Is there a gap in a qubit chain with the move 011 ↔ 101?

Each site of an infinite chain has the states |0⟩, |1⟩, and H = Σhᵢ, where hᵢ acts on 3 consecutive sites as P₁, the projector on
P₁: 2|011⟩ − |101⟩
Bound Δ, the infimum of the positive spectrum over all finite defects and domain walls between zero-energy states.

All bounds are rounded outwards (lower ones down, upper ones up). The percentage width comes from the printed bounds.

The moves conserve the count N(1). Up to period 3, the repeating patterns on which no term acts are 0, 1 and 001.

Upper bounds. H maps a finite defect in such patterns only to other shapes and positions of it, and any positive level among these is at least Δ (z is the Bloch phase per step, tried at ±1). A search of hundreds of defects for low levels gave these examples:
- …000 11 000… and …000 101 000… form a closed class, which stays in place. On it 5H = [[4,−2], [−2,1]]. Here there is 1 zero mode, and the next level is 1.
- …111 0 111… only hops, in steps of 1. On it 5H = 5 − 2z − 2z⁻¹. At z = 1 this is 1/5.
- …001001 11 010010… reaches 132 shapes. Keeping 3, 10, 40, 132 of them, always adding the narrowest neighbour (widths up to 3, 5, 8, 10), and minimizing ⟨H²⟩/⟨H⟩, which ignores zero modes, gives Δ ≤ 0.934, 0.417, 0.218, 0.189.

On 4 sites, h₁+h₂ splits the strings on which it acts into connected classes:
0011 0101 (and 1 more with this spectrum): [[4,−2], [−2,1]]/5, eigenvalues 0, 1
0111 1011 1101: [[4,−2,0], [−2,5,−2], [0,−2,1]]/5, eigenvalues 0, 3/5, 7/5

On 5 sites, h₁+h₂+h₃ has these classes:
00011 00101 (and 2 more with this spectrum): [[4,−2], [−2,1]]/5, eigenvalues 0, 1
00111 01011 01101 10011 10101: [[4,−2,0,0,0], [−2,5,−2,0,0], [0,−2,5,0,−2], [0,0,0,4,−2], [0,0,−2,−2,2]]/5, characteristic polynomial x(625x⁴ − 2500x³ + 3525x² − 2050x + 404), eigenvalues 0, 0.416, 0.863, 1.14, 1.58
01110 10110 11010: [[4,−2,0], [−2,5,−2], [0,−2,1]]/5, eigenvalues 0, 3/5, 7/5
01111 10111 11011 11101: [[4,−2,0,0], [−2,5,−2,0], [0,−2,5,−2], [0,0,−2,1]]/5, characteristic polynomial x(x − 1)(25x² − 50x + 17), eigenvalues 0, (5 − 2√2)/5, 1, (5 + 2√2)/5

Lower bounds. Let εₘ be the least nonzero level of m consecutive terms with open ends. Terms more than 2 apart commute, so their products are ≥ 0, and ‖h‖ ≤ 1. Squaring the block and adding its translates, as Knabe did, then gives Δ ≥ (mεₘ − 2²)/(m − 2), which no length below makes positive. More flexibly, a semidefinite program makes Σᵢⱼhᵢhⱼ/(m − |i − j|) − γΣhᵢ/m + Y⊗1 − 1⊗Y ≥ 0 on the block, where Y acts on the excited states of m − 1 terms, within each class of strings that they connect. Over all translates Y cancels and only distant products are missing, so H² ≥ γH and Δ ≥ γ.
m | largest matrix | εₘ ≥ | in the class of | unknowns in Y | γ | seconds
3 | 5 | 0.4158 | 00111 | 5 | fails (≈ −0.12) | 0.02
4 | 9 | 0.3435 | 001111 | 22 | 0.0205 | 0.05
5 | 14 | 0.2720 | 0001111 | 81 | 0.0855 | 0.1
6 | 28 | 0.2506 | 00011111 | 297 | 0.108 | 0.2
7 | 48 | 0.2163 | 000011111 | 1031 | 0.116 | 1
8 | 90 | 0.2071 | 0000111111 | 3647 | 0.122 | 13
9 | 165 | 0.1883 | 00000111111 | – | not run | 0.1

What mattered at m = 7. Each version of that inequality is limited by a worst block state (uncertified), whose products at distance 0, 1, … add up to about the best γ, in units of its energy. With Y = 0 it has 9, 5, 29, 8, 32, 4, 13% of its energy on successive terms, whereas Y forces equal shares.
version | products by distance | γ
Y = 0 | 1.000, −0.310, −0.736, 0.008, 0.019, 0.0003, 0.0004 | none
no products beyond distance 2 | 1.0000, −0.2649, −0.7046 | 0.0304
full | 1.000, −0.300, −0.607, 0.007, 0.016, 0.001, 0.001 | 0.116

So 0.122 ≤ Δ ≤ 0.189, a width of 35% of the upper bound.